Weighted cluster bounds for the attractive Hubbard model on the Kekulé honeycomb lattice at n = 3/4

Spin-½ electrons move on an infinite two-dimensional lattice with sites A, B, C, D, E and F in each cell. Each cell's bonds, with the far end's cell offset in brackets, are of two types:
  α (in hexagons): A–B, A–F, B–C, C–D, D–E, E–F, with t = 1
  β (between hexagons): A–D(1,0), B–E(0,1), F–C(1,−1), with t = 0.7
Each site has three bonds.

  H = −Σ_bonds t T_ij + Σ_sites U d_i,

with T_ij = Σ_σ (c†_iσ c_jσ + h.c.), n_i = n_i↑ + n_i↓ and d_i = n_i↑ n_i↓. Here U = −6. There are n = 3/4 electrons per site, or 9/2 per cell, and e is the ground-state energy per site. How well do clusters of 2 to 8 sites, and stars, bound e from below?

Bounds are rounded outwards (lower ones down, upper ones up), and levels are rounded down unless marked “about”. Unless stated otherwise, gaps and percentages come from the printed numbers.

Single bonds. Sharing each site's terms equally among its bonds writes H − μ Σ n_i, with μ = −4.1, as a sum of two-site operators h.
  α, 6 per cell: h = −T_12 − 2(d_1 + d_2) + (41/30)(n_1 + n_2). Its covalent and even ionic singlets form [[41/15, −2], [−2, 11/15]]. With N = 0 to 4 electrons the lowest levels are 0, 11/30, 26/15 − √5 ≥ −0.5028, 1.1 and 22/15.
  β, 3 per cell: h = −0.7 T_12 − 2(d_1 + d_2) + (41/30)(n_1 + n_2). Its covalent and even ionic singlets form [[41/15, −1.4], [−1.4, 11/15]]. The levels are 0, 2/3, 26/15 − 0.2√74 ≥ 0.0128, 1.4 and 22/15.
A cell has ⟨Σ n_i⟩ = 4.5, so e ≥ [6 × (−0.5028) + 3 × (0) − 4.1 × 4.5]/6 = −3.5778.

Stars. Give each site its own terms, with μ = −3.1, and half of each of its bonds. Its neighbours then enter through a single orbital 2, with hopping ½√(Σt²).
  Σt² = 2 × 1² + 0.7², so h = −√0.6225 T_12 − 6 d_1 + 3.1 n_1, with lowest levels 0, 1.55 − 0.55√10 ≥ −0.1893, −0.5895, 1.65 − 0.05√1090 ≥ −0.0008 and 0.2 for N = 0 to 4.
So e ≥ [6 × (−0.5895) − 3.1 × 4.5]/6 = −2.9145.

Upper bounds come from trial states. Uncorrelated sites, filled at random so as to minimize just the on-site terms, have energy −2.25. A BCS state (on-site pair amplitudes up to 0.43, densities that differ by up to 0.05 on equivalent sites) gives e ≤ −2.6214. Separate strips holding 8/9 of the bonds, in matrix-product states of bond dimension 120, give e ≤ −2.6656. A gap is the distance from a lower bound to −2.6656, relative to the energy −2.25 + 2.6656 = 0.4156 gained over the uncorrelated sites.

Anderson's clusters. Averaging a ground state over the lattice's symmetries keeps its energy and gives equivalent terms equal means. All sites are equivalent. So if a cluster operator h has the same total coefficient, for each type of term, as one cell of H − μ Σ n_i, then 6e − 4.5μ = ⟨h⟩, which is at least the lowest level λ of h over all sectors of particle number and Sᶻ. Each bound has its own best μ, and a cluster's means refer to a mixture of the lowest states of h with the right density. The table gives the lower bound on e when each total is shared equally, and when the shares are optimized. Sites are named by position, so B10 is site B of cell (1,0).
row | sites | shape | bonds | largest sector | equal weights | optimized | gap | seconds
(a) | A00 B00 E01 | path | 1α 1β | 9 | −3.5426 | −3.1662 | 120% | 0.1
(b) | A00 B00 C00 E01 | star | 2α 1β | 36 | −3.0959 | −2.8804 | 52% | 0.1
(c) | A00 B00 C00 D00 E01 | tree | 3α 1β | 100 | −3.0770 | −2.8484 | 44% | 0.3
(d) | A00 B00 E01 F01 C10 D10 | 6-ring | 3α 3β | 400 | −3.0577 | −3.0577 | 94% | 0.2
(e) | A00 B00 C00 D01 E01 F01 | tree | 4α 1β | 400 | −3.0077 | −2.8381 | 42% | 0.4
(f) | A00 B00 C00 D00 E00 F00 E01 | 6-ring, one dangling site | 6α 1β | 1225 | −2.9980 | −2.8238 | 38% | 2
(g) | A00 B00 C00 D00 D01 E01 F01 | tree | 5α 1β | 1225 | −3.0247 | −2.8034 | 33% | 2
(h) | A00 B00 C00 D00 E00 F00 D01 E01 | 6-ring, two dangling sites | 7α 1β | 4900 | −3.0283 | −2.8074 | 34% | 11
(i) | A00 B00 C00 F00 D01 E01 F01 D10 | tree | 5α 2β | 4900 | −3.0182 | −2.7831 | 28% | 11
With equal weights (g), (h) and (i) each lose to some smaller cluster. Optimized, (b) with 4 sites beats every equal-weight row. At equal size, optimized (e) beats (d), (g) beats (f) and (i) beats (h) despite having fewer bonds.

Number the sites as listed, from 1. Row (a) has bonds α 12, β 23. Its optimized weights, at μ = −3.76, round to
  h = −6 T_12 − 2.1 T_23 − 10.35 d_1 − 26.01 d_2 + 0.36 d_3 + 7.3 n_1 + 15.68 n_2 − 0.42 n_3.
With 0, 1, 2, … electrons the lowest levels are about 0.00, −0.79, −2.077, −2.077, −2.079, 7.84, 9.12. The proved minimum gives e ≥ [−2.0794 − 3.76 × 4.5]/6 ≥ −3.1666. A separate certificate, not shown, has less rounded coefficients, and its own minimum over all particle numbers gives −3.1662.

Row (c) has bonds α 12 23 34, β 25. Its optimized weights, at μ = −3.34, round to
  h = −2.24 T_12 − 3.07 T_23 − 0.69 T_34 − 2.1 T_25 − 1.72 d_1 − 25.35 d_2 − 7.82 d_3 + 0.19 d_4 − 1.3 d_5 + 0.97 n_1 + 13.75 n_2 + 4.46 n_3 + 0.12 n_4 + 0.74 n_5.
The levels are about 0.00, −0.10, −2.066, −2.060, −2.059, −1.91, −1.95, −1.51, −1.08, 3.51, 4.08. The proved minimum gives e ≥ [−2.0662 − 3.34 × 4.5]/6 ≥ −2.8494. A separate certificate with less rounded coefficients gives −2.8484.

Row (e) has bonds α 12 23 45 56, β 25. Its optimized weights, at μ = −3.26, round to
  h = −6(T_12 + T_23 + T_45 + T_56)/4 − 2.1 T_25 − 5.76(d_1 + d_3 + d_4 + d_6)/4 − 30.24(d_2 + d_5)/2 + 3.18(n_1 + n_3 + n_4 + n_6)/4 + 16.38(n_2 + n_5)/2.
The levels are about 0.00, 0.05, −1.55, −1.46, −2.357, −1.89, −2.362, −1.86, −2.31, −0.55, −0.42, 2.88, 3.12. The proved minimum gives e ≥ [−2.3622 − 3.26 × 4.5]/6 = −2.8387. A separate certificate with less rounded coefficients gives −2.8381.

Row (g) has bonds α 12 23 34 56 67, β 26. In its certificate, at μ = −3.36, h is the sum over rows of the coefficient times the average of the operators.
operators | equal share | mean at equal shares (uncertified) | optimized coefficient, rounded
T_ij on α bonds, total −6:
  T_12 | 1/5 | 0.71 | −1.55
  T_23 | 1/5 | 0.57 | −2.14
  T_34 | 1/5 | 1.29 | −0.64
  T_56, T_67 | 2/5 | 0.70 | −1.67
d_i, total −36:
  d_1 | 1/7 | 0.36 | −1.27
  d_2 | 1/7 | 0.27 | −17.22
  d_3 | 1/7 | 0.46 | −6.49
  d_4 | 1/7 | 0.35 | 0.19
  d_5, d_7 | 2/7 | 0.10 | −1.39
  d_6 | 1/7 | 0.43 | −9.82
n_i, total 20.16:
  n_1 | 1/7 | 0.81 | 0.83
  n_2 | 1/7 | 0.82 | 9.5
  n_3 | 1/7 | 1.09 | 3.66
  n_4 | 1/7 | 0.84 | 0.04
  n_5, n_7 | 2/7 | 0.28 | 0.8
  n_6 | 1/7 | 1.14 | 5.33
The terms that leave no choice add −2.1 T_26.
The levels are about 0.00, −0.10, −1.31, −1.38, −1.700, −1.699, −1.700, −1.673, −1.654, −1.23, −0.93, −0.06, 0.29, 3.89, 4.32. The proved minimum gives e ≥ [−1.7005 − 3.36 × 4.5]/6 ≥ −2.8035. A separate certificate with less rounded coefficients gives −2.8034. Equal weights let ⟨n_6⟩ exceed ⟨n_5⟩ by 0.86, and the optimum brings both to about 0.75.

Reweighting (g) gains 0.2213, or 62% of its gap at equal weights. By the unrounded bounds of separate runs, reweighting only n_i gives 27% of that gain, only d_i gives 15% and only T_ij gives 9%. Reweighting all but n_i gives 17%, all but d_i gives 31% and all but T_ij gives 83%.

The gap 0.1378 of (g) splits among the terms of H by the difference of their uncertified means:
term | coefficient per site | mean in the bound | in the best trial state | part of the gap
T_ij on α bonds | −1 | 0.8370 | 0.6768 | 0.160
T_ij on β bonds | −0.35 | 0.6064 | 0.2272 | 0.133
d_i | −6 | 0.2924 | 0.3182 | −0.155

Result: −2.7831 ≤ e ≤ −2.6656, a gap of 28%. The lower bound comes from row (i), by a separate certificate that is not shown. The best mean-field energy found, −2.6214, is too high by 0.0442 to 0.1617.